The mixture A₄B₂C in a three-dimensional trap, with Coulomb forces

Four bosons A of mass 1, two bosons B of mass 6 and one particle C of mass 2 move in ℝ³, each with p²/2m + ½mx² (ħ = ω = 1). A pair at distance r has V = 0.1/r for AA, V = 0.2/r for AB, V = 0.1/r for AC, V = 0.4/r for BB and V = 0.2/r for BC. E is the ground-state energy.

Bounds, including those on the pairs' levels, are rounded outwards (lower ones down, upper ones up). The gap and percentages come from the printed numbers.

The total mass is 4 + 12 + 2 = 18. Post's identity makes H − 3/2 a sum of pair terms ½wp² + ½kr² + V, with k = mm′/18 and w = (m + m′)²/(18mm′). Bazley's projection certifies their levels.
pair | number | k | w | √(wk) | first order | level ≥
AA | 6 | 1/18 | 2/9 | 0.1111 | 0.1667 + 0.0798 | 0.2402
AB | 8 | 1/3 | 49/108 | 0.38889 | 0.5833 + 0.2089 | 0.7797
AC | 4 | 1/9 | 1/4 | 0.16667 | 0.2500 + 0.0921 | 0.3364
BB | 1 | 2 | 2/9 | 0.66667 | 1.0000 + 0.7818 | 1.6899
BC | 2 | 2/3 | 8/27 | 0.44444 | 0.6667 + 0.2764 | 0.9242
So E ≥ 1.5 + 6 × 0.2402 + 8 × 0.7797 + 4 × 0.3364 + 1.6899 + 2 × 0.9242 = 14.0627.

The internal kinetic energy of A₄ and B₂ can be reshared, since any normalized mix of pᵢ − P/N, pⱼ − P′/N′ and two species' relative momentum is conjugate to r, with P and P′ their total momenta. A share s from N bosons of total mass M gives like pairs w = 4s/M, and n unlike pairs √w = Σ√(s(N − 1)²/Mn) + √((M + M′)²/18MM′n). A gives 0.21 (was 2/9) to AA, 0.68 (was 2/3) to AB and 0.11 (was 1/9) to AC; B gives 0.26 (was 2/9) to AB, 0.61 (was 2/3) to BB and 0.13 (was 1/9) to BC (1.0 s to optimize).
pair | w, rounded down | √(wk) | first order | level ≥
AA | 0.21 × 1 ≥ 0.21000 | 0.1080 | 0.1620 + 0.0809 | 0.2364
AB | [√(0.68 × 9/32) + √(0.26 × 1/96) + √(1/27)]² ≥ 0.46486 | 0.39364 | 0.5905 + 0.2077 | 0.7859
AC | [√(0.11 × 9/16) + √(1/16)]² ≥ 0.24874 | 0.16625 | 0.2494 + 0.0922 | 0.3359
BB | 0.61 × 1/3 ≥ 0.20333 | 0.637699 | 0.9565 + 0.7993 | 1.6568
BC | [√(0.13 × 1/24) + √(49/216)]² ≥ 0.30237 | 0.4490 | 0.6735 + 0.2750 | 0.9299
Now E ≥ 1.5 + 6 × 0.2364 + 8 × 0.7859 + 4 × 0.3359 + 1.6568 + 2 × 0.9299 = 14.0658.

From above take exp(−½Σar²), with a = 0.044 for AA, 0.28 for AB, 0.094 for AC, 1.4 for BB and 0.55 for BC. A pair has ⟨r²⟩ = (3/2)R and ⟨1/r⟩ = 2/√(πR), where R is its resistance in a network of conductances a. Modes within A have stiffness 4 × 0.044 + 2 × 0.28 + 1 × 0.094 = 0.83 and within B have stiffness 4 × 0.28 + 2 × 1.4 + 1 × 0.55 = 4.47. Energies are rounded up.
pair | R | (3/4)a(1/m + 1/m′) | (3/4)kR | ⟨V⟩ | all such pairs
AA | 2/0.83 ≈ 2.40964 | 0.06600 | 0.10041 | 0.07270 | 1.43466
AB | (3/4)/0.83 + (1/2)/4.47 + 1/2.52022 ≈ 1.41226 | 0.24500 | 0.35307 | 0.18991 | 6.30384
AC | (3/4)/0.83 + 1/1.1137 ≈ 1.8015 | 0.10575 | 0.15013 | 0.08407 | 1.35980
BB | 2/4.47 ≈ 0.44743 | 0.35000 | 0.67115 | 0.67477 | 1.69592
BC | (1/2)/4.47 + 1/1.42196 ≈ 0.81511 | 0.27500 | 0.40756 | 0.24997 | 1.86506
With the centre of mass, E ≤ 14.1593.

So 14.0658 ≤ E ≤ 14.1593. The gap 0.0935 is 2.7% of the trial state's Σ|⟨V⟩| = 3.47, and resharing closed 3% of Post's. Gaussians of the unrounded widths overshoot the reshared levels by totals of 0.0124 for AA, 0.0316 for AB, 0.0074 for AC, 0.0300 for BB and 0.0117 for BC, leaving 0.0004 for the trial state's extra kinetic energy and rounding.

Scaling every V gives:
V for AB | A's share to AB | Post | reshared | upper
0.04/r | 0.67 | 11.256 | 11.256 | 11.263
0.8/r | 0.68 | 22.567 | 22.568 | 23.516